A sum of squares for the transverse-field Ising model on a graph of six sites and six bonds

Each site has a spin ½ with Pauli matrices X, Y, Z, and a string is a product of these. Enclose the lowest eigenvalue E₀ of
  H = −Z₁Z₂ − Z₂Z₃ + Z₂Z₄ + Z₂Z₅ − Z₄Z₆ − Z₅Z₆ − 2X₁ − X₂ − 2X₃ − 5X₄ − 5X₅ − 5X₆

Bounds are rounded outwards (lower ones down, upper ones up). Unless stated otherwise, percentages come from the rounded numbers as printed.

Giving each term its own lowest eigenvalue, E₀ ≥ −26. The aim is to write the energy as a constant plus squares A†A, whose means cannot be negative. H is unchanged by the site permutations (1 3) and (4 5). Average the ground state over the group that these generate, and write ≃ between operators that then have equal means. Then H ≃ −2Z₁Z₂ + 2Z₂Z₄ − 2Z₄Z₆ − 4X₁ − X₂ − 10X₄ − 5X₆. In A†A, two strings with real coefficients leave a cross term only if they commute, and a relative factor i reverses that. Take
  A₁ = 4 − 4X₂ − 2iY₁Z₂ − iY₂Z₃
    A₁†A₁ = 37 − 32X₂ + 16Y₁Y₂ − 8Z₂Z₃ ≃ 37 − 32X₂ + 16Y₁Y₂ − 8Z₁Z₂
  A₂ = Z₂ + 8Z₆ − 8iY₆
    A₂†A₂ = 129 + 16Z₂Z₆ − 128X₆
  A₃ = Z₂ + 5Z₄ − Z₆ − 5iY₄
    A₃†A₃ = 52 + 10Z₂Z₄ − 2Z₂Z₆ − 10Z₄Z₆ − 50X₄
  A₄ = 9Z₁ − 4Z₂ − 8iY₁ + iY₂
    A₄†A₄ = 162 − 72Z₁Z₂ − 144X₁ − 8X₂ − 16Y₁Y₂
Let W = A₁†A₁ + A₂†A₂ + 8A₃†A₃ + A₄†A₄, and compare it with the energy term by term:
operator | coefficient in W | in 40H
Z₁Z₂ | −8 − 72 = −80 | −80
Z₂Z₄ | 8·10 = 80 | 80
Z₄Z₆ | 8·(−10) = −80 | −80
X₁ | −144 | −160
X₂ | −32 − 8 = −40 | −40
X₄ | 8·(−50) = −400 | −400
X₆ | −128 | −200
Y₁Y₂ | 16 − 16 = 0 | 0
Z₂Z₆ | 16 + 8·(−2) = 0 | 0
1 | 37 + 129 + 8·52 + 162 = 744 | 0
So 40H ≃ W − 744 − 16X₁ − 72X₆. As ⟨W⟩ ≥ 0 and no string's mean exceeds 1 in size, E₀ ≥ (−744 − 16 − 72)/40 = −104/5 = −20.8.

For an upper bound, take these blocks side by side (unnormalized, with Z = 1 on ↑):
  4|↑↑↑⟩ + 3|↑↑↓⟩ + 2|↑↓↑⟩ + 3|↑↓↓⟩ + 3|↓↑↑⟩ + 2|↓↑↓⟩ + 3|↓↓↑⟩ + 4|↓↓↓⟩ on sites 1, 2 and 3, with ⟨X₁⟩ = ⟨X₃⟩ = 18/19, ⟨X₂⟩ = 17/19, ⟨Z₂⟩ = 0, ⟨Z₁Z₂⟩ = ⟨Z₂Z₃⟩ = 6/19
  6|↑↑↑⟩ + 5|↑↑↓⟩ + 5|↑↓↑⟩ + 5|↑↓↓⟩ + 5|↓↑↑⟩ + 5|↓↑↓⟩ + 5|↓↓↑⟩ + 6|↓↓↓⟩ on sites 4, 5 and 6, with ⟨X₄⟩ = ⟨X₅⟩ = ⟨X₆⟩ = 110/111, ⟨Z₄⟩ = ⟨Z₅⟩ = 0, ⟨Z₄Z₆⟩ = ⟨Z₅Z₆⟩ = 11/111
A term's mean is the product of its parts' means in the blocks. This gives ⟨H⟩ = −6/19 − 6/19 − 11/111 − 11/111 − 2·(18/19) − 17/19 − 2·(18/19) − 5·(110/111) − 5·(110/111) − 5·(110/111) ≤ −20.3788.

Hence −20.8 ≤ E₀ ≤ −20.3788, a gap of 2.1% of the trial energy's depth below the spectrum's mean (at 0). Numerically (uncertified) E₀ ≈ −20.6056, so the upper bound has 54% of the slack. Of the unrounded lower bound's slack in the ground state, in shares rounded to add up, the squares in turn hold 25%, 19%, 33%, 1%, and the leftover terms 22%.